Where are the electrons of W⁵⁵⁺?

W⁵⁵⁺ (potassium-like tungsten) has 19 electrons and a fixed nucleus, with H = Σᵢ(−½∇ᵢ² − 74/rᵢ) + W (continuum, nonrelativistic, atomic units), where W sums 1/rᵢⱼ over 171 pairs. Let n count the electrons within R of the nucleus. Bound ⟨n⟩ in an exact ground state, of energy E, for R = 0.027, 0.11 and 0.28 bohr.

Bounds are rounded outwards (lower ones down, upper ones up). The gap and percentages come from the printed numbers.

The Hartree–Fock determinant [Ar] 3d ²D gives E ≤ −12305. So for any number t, a lower bound L on H + tn gives, in the ground state, t⟨n⟩ ≥ L − E ≥ L + 12305. Smearing the 19 electrons to Gaussians of width s lowers their repulsion, and their difference from a screening charge (charges q shaped like exp(−r²/a²)) has a positive Coulomb energy. Dropping that square gives Onsager's inequality W ≥ Σᵢu(rᵢ) − D, with u(r) = maxₛ[Σq erf(r/√(a² + s²))/r − 1/(√(2π)s)] and D = ΣΣqq′/√(π(a² + a′²)). That leaves independent electrons, whose lowest levels we add up. At t = 0, (q, a) = (1.8, 0.02), (6.6, 0.059), (10.4, 0.17) gives D ≤ 1381.99 (the unrounded sum of self-energies near 64.6, 295, 254 and cross terms near 215, 123, 430). At a few radii, with one term for each Gaussian and the smeared electron's self-energy last, adding the terms as rounded:

r | best s | u(r) | screened charge 74 − ru
0.01 | 0.014 | 79 + 122 + 69 − 28 = 242 | 71.6
0.02 | 0.016 | 66 + 118 + 68 − 25 = 227 | 69.5
0.05 | 0.026 | 34.9 + 96.0 + 66.4 − 15.3 = 182.0 | 64.9
0.1 | 0.044 | 17.9 + 62.4 + 60.3 − 9.1 = 131.5 | 60.9
0.2 | 0.082 | 9.0 + 32.8 + 45.0 − 4.9 = 81.9 | 57.6
0.5 | 0.23 | 3.59 + 13.16 + 20.52 − 1.73 = 35.54 | 56.2

Lower bounds on the filled levels of −½∇² − 74/r + u are 1s² −2512.53, 2s² −533.59, 2p⁶ −520.52, 3s² −211.57, 3p⁶ −206.20, 3d −197.20, so E ≥ −11072.90 − 1381.99 ≥ −12455. That gap, 150 or 1.2% of the upper bound's size, gets divided by t, so t can't be small, while a large t distorts the atom.

The term tn is a barrier of radius R for t > 0, which bounds the count from below, and a well for t < 0, which bounds it from above. The screening is refitted each time. The table has the best t tried from a round series, and, if that gives information, a smaller and a larger one (or two smaller ones for the well at R = 0.28, where the deepest tried was best).

R | t | L | count
0.027 | 500 | −11511 | ≥ 1.5
0.027 | 1000 | −10653 | ≥ 1.6
0.027 | 2000 | −9300 | ≥ 1.5
0.027 | −500 | −13490 | ≤ 2.4
0.027 | −1000 | −14629 | ≤ 2.4
0.027 | −2000 | −17335 | ≤ 2.6
0.11 | 100 | −11491 | ≥ 8.1
0.11 | 200 | −10575 | ≥ 8.6
0.11 | 500 | −8694 | ≥ 7.2
0.11 | −50 | −12955 | ≤ 13.0
0.11 | −100 | −13495 | ≤ 11.9
0.11 | −200 | −14761 | ≤ 12.3
0.28 | 50 | −11572 | ≥ 14.6
0.28 | 100 | −10765 | ≥ 15.4
0.28 | 200 | −9536 | ≥ 13.8
0.28 | −200 | −16165 | ≤ 19.3 (no information)
0.28 | −500 | −21822 | ≤ 19.1 (no information)
0.28 | −1000 | −31292 | ≤ 18.99

For the barrier of height 1000 and radius 0.027, (q, a) = (1.8, 0.023), (7.1, 0.069), (9.9, 0.17) gives D ≤ 1325.45 and, per electron, the lower bounds 1s² −1827.63, 2p⁶ −489.87, 2s² −478.30, 3s² −197.95, 3p⁶ −197.11, 3d −197.07, so H + tn ≥ −9326.71 − 1325.45 ≥ −10653. Hence ⟨n⟩ ≥ (−10653 + 12305)/1000 ≥ 1.6.

For the well of depth 1000 and radius 0.027, (q, a) = (2.3, 0.02), (6.2, 0.054), (10.4, 0.16) gives D ≤ 1536.87 and, per electron, the lower bounds 1s² −3284.08, 2p⁶ −573.16, 2s² −567.46, 3p⁶ −219.51, 3s² −219.03, 3d −194.55, so H + tn ≥ −13091.71 − 1536.87 ≥ −14629. Hence ⟨n⟩ ≤ (−14629 + 12305)/(−1000) ≤ 2.4.

Taking the best rows, and that the count lies between 0 and 19:

R | subshells with ⟨r⟩ < R | determinant's count | certified count | enclosed charge 74 − ⟨n⟩
0.027 | 1s | 2.0 | 1.6 to 2.4 | 71.6 to 72.4
0.11 | 1s 2s 2p | 9.8 | 8.6 to 11.9 | 62.1 to 65.4
0.28 | 1s 2s 2p 3s 3p 3d | 18.0 | 15.4 to 18.99 | 55.01 to 58.6

The intervals span 40%, 34% and 20% of the determinant's counts. On average at most 3.6 electrons lie beyond 0.28 bohr, and at least 0.01 do.